When does the tail 1/r⁴ + 4/r⁸ outside a hard core first bind in the d wave? Pointwise and averaged bounds

Take H = −∇² − g v(r) (ħ = 1, mass ½) in the continuum in three dimensions, with v(r) = 1/r⁴ + 4/r⁸ outside a hard core at r = 1, where the wavefunction vanishes. Bound states with ℓ = 2 appear at g = g₁, g₂, …. Write the radial function at zero energy as f/r³, and bound g₁ by iterating from f₀ = 1 − 1/r. Compare the start 1 − 1/r², and the case of ℓ = 3.

Bounds are rounded outwards (lower ones down, upper ones up), and Temple's parameter ρ is rounded down. Errors and gaps come from the printed numbers.

Let h = Gf be the bounded solution of −h″ + 4h′/r = v f with h(1) = 0. G has a positive kernel and eigenvalues 1/gⱼ, so g₁ lies between the extremes of f/Gf for any positive f (Collatz–Wielandt). Put fₙ₊₁ = Gfₙ.

v f₀ = 1/r⁴ − 1/r⁵ + 4/r⁸ − 4/r⁹
f₁ = 79/1848 − 1/(14r²) + 1/(24r³) − 2/(33r⁶) + 1/(21r⁷)
f₀/f₁ has an interior minimum just above 15.89 at r ≈ 1.4, and has its maximum 1/(79/1848) = 1848/79 ≈ 23.392 at r = ∞. Then f₂ and f₃ are found in the same way, but not written out.

G is symmetric, so aᵢ₊ⱼ = ∫₁^∞ v fᵢ fⱼ dr/r⁴ depends only on i + j, and each aₖ/aₖ₊₁ is a Rayleigh quotient above g₁.
a₀ = 1/7 − 1/4 + 1/9 + 4/11 − 2/3 + 4/13 = 311/36036 ≈ 0.008630259
a₁ ≈ 0.00052619332, a₀/a₁ ≈ 16.40131
a₂ ≈ 0.000032127573, a₁/a₂ ≈ 16.37825
a₃ ≈ 1.9620802×10⁻⁶, a₂/a₃ ≈ 16.37424
a₄ ≈ 1.1983267×10⁻⁷, a₃/a₄ ≈ 16.37350

Temple's inequality needs a number ρ ≤ g₂. Here Tr G = ∫₁^∞ r v (1 − 1/r⁵) dr/5 = 61/462 ≈ 0.13203, so g₁ ≤ a₁/a₂ ≤ 16.38 gives g₂ ≥ 1/(61/462 − 1/16.38) ≥ 14, which is no use, being below g₁. Likewise Tr G² = 104441/23585562 ≈ 0.0044282 gives g₂ ≥ 37.7. With ρ = 37.7, g₁ ≥ (ρaₖ₊₁ − aₖ)/(ρaₖ₊₂ − aₖ₊₁) if the numerator is positive, and k = 0 gives about 0.0112072/0.000685016. The row for fₙ gives the extremes of fₙ₋₁/fₙ, and then Temple's lower and Rayleigh's upper bound from the unrounded moments up to a₂ₙ, each pair with its relative gap.

iterate | least ratio | greatest | gap/g₁ | Temple | Rayleigh | gap/g₁
f₁ | 15.89 | 23.4 | 46% | 16.360 | 16.3783 | 0.11%
f₂ | 16.274 | 17.17 | 5.5% | 16.37293 | 16.37351 | 0.0035%
f₃ | 16.351 | 16.50 | 0.91% | 16.373303 | 16.3733265 | 0.00014%

A validated node count gives 16.37331764 < g₁ < 16.37331765, and g₂ ≈ 46.60. Measured from the middle of that interval, the last step divided the least ratio's error by 4.5 and Rayleigh's by 22. Knowing g₂ ≥ 46.6 would raise Temple's bound at f₂ to 16.37309, and cut its error from 0.0024% to 0.0014%.

Starting instead from f₀ = 1 − 1/r²:
v f₀ = 1/r⁴ − 1/r⁶ + 4/r⁸ − 4/r¹⁰
f₁ = 2371/36036 − 1/(14r²) + 1/(36r⁴) − 2/(33r⁶) + 1/(26r⁸)
f₀/f₁ has its minimum 1/(2371/36036) = 36036/2371 ≈ 15.199 at r = ∞, and has its maximum, from the slopes, 2/(790/9009) = 9009/395 ≈ 22.808 at r = 1. Then f₂ is found in the same way, but not written out.
a₀ = 1/7 − 2/9 + 5/11 − 8/13 + 4/15 = 1192/45045 ≈ 0.02646243
a₁ ≈ 0.001606291, a₀/a₁ ≈ 16.47424
a₂ ≈ 0.00009792673, a₁/a₂ ≈ 16.40299
So a₁/a₂ gives g₁ ≤ 16.403, an error of 0.18% instead of 0.030%, and f₁/f₂ lies between 15.73 and 17.26, a gap of 9.3% instead of 5.5%.

For ℓ = 3, the radial function is f/r⁴, −h″ + 6h′/r = v f with h(1) = 0, and aᵢ₊ⱼ = ∫₁^∞ v fᵢ fⱼ dr/r⁶. From f₀ = 1 − 1/r:
v f₀ = 1/r⁴ − 1/r⁵ + 4/r⁸ − 4/r⁹
f₁ = 937/28665 − 1/(18r²) + 1/(30r³) − 2/(39r⁶) + 2/(49r⁷)
f₀/f₁ has an interior minimum just above 21.08 at r ≈ 1.4, and has its maximum 1/(937/28665) = 28665/937 ≈ 30.592 at r = ∞. Then f₂ is found in the same way, but not written out.
a₀ = 1/9 − 1/5 + 1/11 + 4/13 − 4/7 + 4/15 = 223/45045 ≈ 0.004950605
a₁ ≈ 0.00022398644, a₀/a₁ ≈ 22.10225
a₂ ≈ 0.000010164731, a₁/a₂ ≈ 22.03565
a₃ ≈ 4.6163115×10⁻⁷, a₂/a₃ ≈ 22.01916
a₄ ≈ 2.0969484×10⁻⁸, a₃/a₄ ≈ 22.01443
Tr G² = 72419/28610010 ≈ 0.00253125 and g₁ ≤ a₁/a₂ ≤ 22.04 allow ρ = 45.9. Temple's quotient at f₂ is about 0.00001102414/(5.008682×10⁻⁷), so the moments give 22.0100 ≤ g₁ ≤ 22.0145, while f₁/f₂ lies between 21.67 and 23.1. These gaps are 0.020% and 6.5% of the node count's g₁ ≈ 22.01.